17 + 10 unequal charges on the sphere S² with the Yukawa repulsion exp(−2r)/r

27 classical particles lie on the unit sphere in ℝ³: 17 of kind A with charge q = 1 and 10 of kind B with charge q = 3. A pair at chord distance r has the energy qq′ times exp(−2r)/r. Enclose the lowest total energy E₀.

Bounds are rounded outwards (lower ones down, upper ones up). Unless stated otherwise, gaps come from the printed bounds.

Write exp(−2r)/r as f(t), with t = x·y = 1 − r²/2. The zonal polynomials of S² are P₁ = t, P₂ = (3t² − 1)/2, P₃ = (5t³ − 3t)/2, P₄ = (35t⁴ − 30t² + 3)/8, … By the addition theorem, Σ_ij z_i z_j P_k(t_ij) ≥ 0 for any weights z.

First take z = q. Then any h = Σ c_k P_k ≤ f with c₁, c₂, … ≥ 0 gives E₀ ≥ [2209c₀ − 107h(1)]/2, as Σq = 47 and Σq² = 107. That is the Delsarte–Yudin problem for M = 2209/107 ≈ 20.645 equal particles. If their low multipoles vanished, a particle's partners would have Σ t^j = M⟨t^j⟩ − 1, with the uniform average ⟨t^j⟩, that is −1, 5.8816, −1, 3.129, −1, 1.9493, … The best h of degree m touches f at the nodes t of their Gauss or Radau rule, with weights w, and proves 53.5 Σ w f. The table skips some m, and uses the unrounded t and w.
m | t (w) | f(t) | lower bound
1 | −0.051 (19.64) | 0.03797 | 39.9
2 | −1 (4.87), 0.262 (14.78) | 0.009158, 0.07245 | 59.6
3 | −0.605 (9.66), 0.485 (9.99) | 0.01551, 0.1294 | 77.1
4 | −1 (2.11), −0.344 (9.8), 0.581 (7.73) | 0.009158, 0.02296, 0.1748 | 85.3
5 | −0.799 (5.12), −0.100 (8.39), 0.642 (6.13) | 0.01187, 0.03468, 0.2174 | 90.14
7 | −0.953 (1.61), −0.604 (5.47), 0.031 (7.12), 0.665 (5.44) | 0.009712, 0.01552, 0.04438, 0.2381 | 91.62

A single h touches f at the same t for all pairs, whatever their charges. Instead give pairs of the kinds a and b their own h_ab = c_ab + Σ G_k[a, b] P_k ≤ f. If the matrices G_k are positive semidefinite, each multipole term T_k = ½ Σ_ij q_i q_j G_k[a_i, a_j] P_k(t_ij) is nonnegative, and E is a constant plus Σ_pairs qq′(f − h_ab) + Σ T_k. A certificate of degree 4, checked in interval arithmetic, is
h_AA = 0.11269 + 0.2434 P₁ + 0.2211 P₂ + 0.1568 P₃ + 0.0755 P₄
h_AB = 0.10954 + 0.2153 P₁ + 0.1841 P₂ + 0.1139 P₃ + 0.0447 P₄
h_BB = 0.10325 + 0.1905 P₁ + 0.1533 P₂ + 0.0834 P₃ + 0.0265 P₄
The G_k pass an exact positivity test, with determinants 1.4×10⁻⁵, 1.8×10⁻⁶, 0.00010, 2.7×10⁻⁶. The constant is qq′c_ab for each pair, less ½q² Σ_k G_k[a, a] for each particle:
E₀ ≥ 136 × 0.11269 + 510 × 0.10954 + 405 × 0.10325 − 8.5 × 0.6968 − 45 × 0.4537 = 86.66819.

Semidefinite programs give the best certificates. The middle columns are the dual optimum's nearest shell with at least 0.05 partners, as t (partners), and are uncertified.
degree | A around A | A around B | B around B | lower bound | seconds
1 | 0.004 (16) | −0.039 (17) | −0.084 (9) | 39.9 | 0.05
2 | 0.337 (12.78) | 0.278 (12.28) | 0.214 (6.99) | 59.9 | 0.1
4 | 0.683 (7.89) | 0.6 (5.35) | 0.508 (4.3) | 86.73 | 0.2
6 | 0.799 (4.57) | 0.689 (3.91) | 0.563 (3.4) | 94.65 | 0.2
9 | 0.831 (2.09) | 0.718 (5.05) | 0.562 (2.13) | 96.224 | 0.2
15 | 0.828 (1.7) | 0.724 (5.32) | 0.583 (1.46) | 96.434 | 0.5
24 | 0.828 (1.7) | 0.724 (5.32) | 0.584 (1.46) | 96.435 | 0.9

The best of 800 numerical descents (point group C1) has its nearest pairs in these ranges (up to four in a row).
pairs | t (partners) | energy of all such pairs
A around A | 0.86 to 0.81 (2.35), 0.71 (0.12), 0.55 to −0.33 (7.53), −0.39 to −0.78 (4.24) | 16.4506
A around B | 0.76 to 0.64 (4.3), 0.52 (0.1), 0.39 to −0.31 (6.9), −0.39 to −0.72 (3.7) | 53.1766
B around B | 0.61 to 0.57 (2.2), 0.2 to −0.02 (2.4), −0.14 (0.2), −0.25 to −0.41 (1.6) | 27.0358
So 96.435 ≤ E₀ ≤ 96.663. Relative to the upper bound, the gap is 5.2% with a single h of degree 7, and with matrices 59% at degree 1, 38% at 2, 10% at 4, 2.1% at 6, 0.45% at 9, 0.24% at 15 and 0.24% at 24.

From unrounded values, the last gap comes from f − h on AB pairs (26%), f − h on AA pairs (15%), f − h on BB pairs (8%), T₂ (8%) and other terms, each no larger (43% in all). In the degree-24 certificate, the top eigenvectors of G₁, G₂, …, times the charges, weight a B 2.46, 2.24, 1.95, 1.6, 1.19, 0.72, 0.18, −0.44 times as much as an A, against the charge ratio 3.